Lower bounds from smaller clusters, for charges (+4, −3, −3, +3) of masses (∞, 2, 2, 1)

Four point charges move in continuous three-dimensional space, with H = Σ pᵢ²/2mᵢ + Σᵢ<ⱼ qᵢqⱼ/rᵢⱼ and ħ = 1. Particles 1 to 4 have charges +4, −3, −3, +3 and masses ∞, 2, 2, 1. E is the bottom of the spectrum, with identical particles symmetric in space. Labels such as 12 name groups of particles. Bound E by splitting H.

Bounds are rounded outwards (lower ones down, upper ones up). Gaps, and percentages of them, come from the printed numbers.

If H is split into pieces, E is at least the sum of their ground energies. An attraction −g/r with kinetic energy νk²/2, where the momentum k is conjugate to the separation, has the ground energy −g²/(2ν). An isolated pair has ν = 1/mᵢ + 1/mⱼ:
attracting pairs | g | ν | energy alone
12, 13 | 12 | 0.5 | −144
24, 34 | 9 | 1.5 | −27

Drop the repulsions (14, 23) and divide each particle's kinetic energy equally among its attractions. Rounded down, the pairs get ν₁₂ = ν₁₃ = 0.25; ν₂₄ = ν₃₄ = 0.75, so E ≥ −½[2 × 144/0.25 + 2 × 81/0.75] = −684.00. Better, particle 2 gives all to 12; 3 gives all to 13; 4 gives 0.5 to 24 and 0.5 to 34. Then ν₁₂ = ν₁₃ = ν₂₄ = ν₃₄ = 0.5, and E ≥ −½[2 × 144/0.5 + 2 × 81/0.5] = −450.00.

Any combination Σcₙpₙ with cⱼ − cᵢ = 1 (and c₁ = 0) is conjugate to the separation of i and j. A semidefinite program picks
k₁₂ = p₂ + 0.01p₃ + 0.19p₄, ν₁₂ = 0.47
k₁₃ = 0.01p₂ + p₃ + 0.19p₄, ν₁₃ = 0.47
k₂₄ = −0.19p₂ + 0.04p₃ + 0.81p₄, ν₂₄ = 0.732
k₃₄ = 0.04p₂ − 0.19p₃ + 0.81p₄, ν₃₄ = 0.732
To three decimals, Σνk² is 0.498p₂² + 0.498p₃² + 0.994p₄² − 0.003p₂·p₃ + 0.003p₂·p₄ + 0.003p₃·p₄, and twice the kinetic energy is 0.5p₂² + 0.5p₃² + p₄². Unrounded, the latter minus the former is positive semidefinite. So E ≥ −½[2 × 144/0.47 + 2 × 81/0.732] ≥ −417.04.

A triple can also keep part of a repulsion. Each takes a positive part of the kinetic form, which fixes its three ν (rounded here, with their shares of the isolated values; the rest of each is spent in triples that lack that pair). Its energy is at least inf (hφ)/φ for its Hamiltonian h and any φ > 0 (Barta). Here log φ is a polynomial of 255 terms in compactified distances, and Bernstein expansions verify the infimum. With optimized shares:
123: potential −8.64/r₁₂ − 8.64/r₁₃ + 9/r₂₃, with ν₁₂ = 0.3280 (66%), ν₁₃ = 0.3280 (66%), ν₂₃ = 0.5885 (59%). Its pair 12 alone would have −113.8, and the triple is above −117.467.
124 (and likewise 134): potential −3.36/r₁₂ − 9/r₂₄ + 6/r₁₄, with ν₁₂ = 0.1697 (34%), ν₂₄ = 0.9516 (63%), ν₁₄ = 0.4477 (45%). Its pair 24 alone would have −42.56, and the triple is above −42.838.
No attraction goes to 234. So E ≥ −117.467 − 2 × 42.838 ≥ −203.15.

From above, 200 correlated Gaussians give E ≤ −192.83, in ball arithmetic. Relative to that energy:
pieces | E ≥ | gap | seconds
pairs, equal shares | −684.00 | 255% | –
pairs, tuned shares | −450.00 | 133% | –
pairs, mixed momenta | −417.04 | 116% | 0.02
triples | −203.15 | 5.4% | 37
Thus −203.15 ≤ E ≤ −192.83, from the row for triples. Triples close 95% of the gap that pairs leave.

The rest is uncertified. The triples' own trial energies add up to −201.76, so up to about 13% of their gap comes from bounding them, and the rest from the splitting. With the repulsions dropped, the best triples would give about −407. In the Gaussian state the repulsion is 52.3 (14) and 86.5 (23), or 62% of the pairs' gap of 224.21. Each triple's mean in that state exceeds its bound. The last column is the loss, relative to |E|, of the best splitting without that triple and its copies.
triple | mean | excess, over all copies | loss without it
123 | −113.617 | 3.850 | 47%
124 (×2) | −39.611 | 6.454 | 45%

The relaxations' optimal ⟨1/r⟩, beside the Gaussian state's:
pairs | coupling | pairs' optimum | triples' optimum | Gaussians
12, 13 | −12 | 25.5 | 17 | 18.4
14 | +12 | dropped | 4.4 | 4.36
23 | +9 | dropped | 7.3 | 9.61
24, 34 | −9 | 12.3 | 5.9 | 4.56